A strict-correlation bound on the ground state of four electrons hopping on 9 sites of a triangular lattice

A finite lattice model has four spin-polarized electrons, at most one per site. Along two unit vectors at 60°, the sites are A (1,0), B (0,1), C (1,1), D (2,1), E (3,1), F (0,2), G (2,2), H (0,3), J (1,3):

   A
  B C D E
   F   G
    H J

The softened Coulomb pair energy 500/√(r² + 4) is rounded to w = 224, 189, 177, 151, 139 at squared distances r² = 1, 3, 4, 7, 9. An attraction −w to each of E, G and H (−320 on the site itself) gives the rounded site energies v = A −453, B −467, C −555, D −625, E −695, F −552, G −733, H −660, J −625. With n_i counting the particles on site i, the Hamiltonian is Ĥ = T + Σ v_i n_i + W, where W is the total repulsion and T hops with amplitude −t = −30 along the bonds AB, AC, BC, BF, CD, CF, DE, DG, EG, FH, GJ, HJ. E₀ is its lowest eigenvalue.

Bounds are rounded outwards (lower ones down, upper ones up). Gaps come from the printed numbers.

The pair energies are
    B   C   D   E   F   G   H   J
A 224 224 189 151 189 151 151 139
B     224 177 139 224 151 177 151
C         224 177 224 189 189 177
D             224 189 224 177 189
E                 151 224 151 177
F                     177 224 189
G                         189 224
H                             224

Upper bounds. Without hopping, a best configuration (list of occupied sites) is AEGH, with repulsion 151 + 151 + 151 + 224 + 151 + 189 = 1017 and site energy −2541, so E₀ ≤ −1524. A trial vector from diagonalizing 126 states gives E₀ ≤ −1637.39, with ⟨n⟩ = A 0.18, B 0.28, C 0.34, D 0.10, E 0.97, F 0.19, G 0.90, H 0.89, J 0.16 (rounding makes them total 4.01). Gaps are relative to the 113.39 that hopping gains.

Lower bounds. For any potential u, Ĥ = (T + Σ (v_i + u_i) n_i) + (W − Σ u_i n_i). The first part describes free fermions, and is at least the sum of its lowest filled levels, which are rounded down here. The second is classical, and is at least its minimum over the 126 configurations.
1. Take u = 0. The filled levels sum to −766.83 − 688.98 − 676.22 − 630.44 = −2762.47. The classical minimum is 981, at ABEJ. So E₀ ≥ −1781.47 (gap 127%).
2. Take u = −v, which leaves bare hopping. The filled levels sum to −86.28 − 62.08 − 38.50 − 4.31 = −191.17. The classical minimum is 1017 − 2541 = −1524, at AEGH (tied with BEGH, CEGH, DEGH, EFGH and EGHJ). So E₀ ≥ −1715.17 (gap 69%).
3. Take the mean field of the trial occupations, Σ_{j≠i} w_ij ⟨n_j⟩, rounded and shifted: u = (91, 87, 164, 260, 0, 185, 69, 12, 213). The filled levels sum to −719.03 − 656.09 − 647.42 − 458.50 = −2481.04. The classical minimum is 1084 − 749 = 335, at ADFJ. So E₀ ≥ −2146.04 (gap 449%).
4. Maximize over u, which is Kohn–Sham theory with the strictly correlated functional, and round: u = (0, 14, 102, 149, 99, 99, 172, 122, 148). The filled levels sum to −626.89 − 564.33 − 547.35 − 529.60 = −2268.17. The classical minimum is 1017 − 393 = 624, at AEGH (tied with 9 others). So E₀ ≥ −1644.17 (gap 6.0%).

Before u is rounded, mixtures of the free ground states and of the classical minima share one density, A 0.18, B 0.27, C 0.34, D 0.14, E 0.97, F 0.20, G 0.88, H 0.84, J 0.18 (uncertified). The determinant of the filled levels is itself a trial state, with energy at most −1635.4. The gap of 6.78 has two sources: the trial vector lies 1.44 above step 4's sum of levels and 5.34 above its classical minimum. Eight of the vector's likeliest configurations are
configuration | repulsion W | Σu | W − Σu above its minimum | probability
CEGH | 177 + 189 + 189 + 224 + 151 + 189 = 1119 | 495 | 0 | 0.262
BEGH | 139 + 151 + 177 + 224 + 151 + 189 = 1031 | 407 | 0 | 0.216
AEGH | 151 + 151 + 151 + 224 + 151 + 189 = 1017 | 393 | 0 | 0.136
EFGH | 151 + 224 + 151 + 177 + 224 + 189 = 1116 | 492 | 0 | 0.124
DEGH | 224 + 224 + 177 + 224 + 151 + 189 = 1189 | 542 | 23 | 0.032
CEHJ | 177 + 189 + 177 + 151 + 177 + 224 = 1095 | 471 | 0 | 0.024
CEGJ | 177 + 189 + 177 + 224 + 177 + 224 = 1168 | 521 | 23 | 0.023
BEGJ | 139 + 151 + 151 + 224 + 177 + 224 = 1066 | 433 | 9 | 0.023

Changing the hopping, with u optimized anew and each gap relative to that hopping's gain:
t | E₀ ≥, with u = 0 | E₀ ≥, best u | E₀ ≤ | gap
5 | −1733.6 | −1539.029 | −1538.538 | 3.4%
15 | −1745.1 | −1576.57 | −1573.65 | 5.9%
30 | −1781.5 | −1644.17 | −1637.39 | 6.0%
50 | −1863.4 | −1744.45 | −1734.33 | 4.8%
100 | −2125.4 | −2018.37 | −2004.38 | 2.9%
300 | −3335.5 | −3241.20 | −3218.37 | 1.3%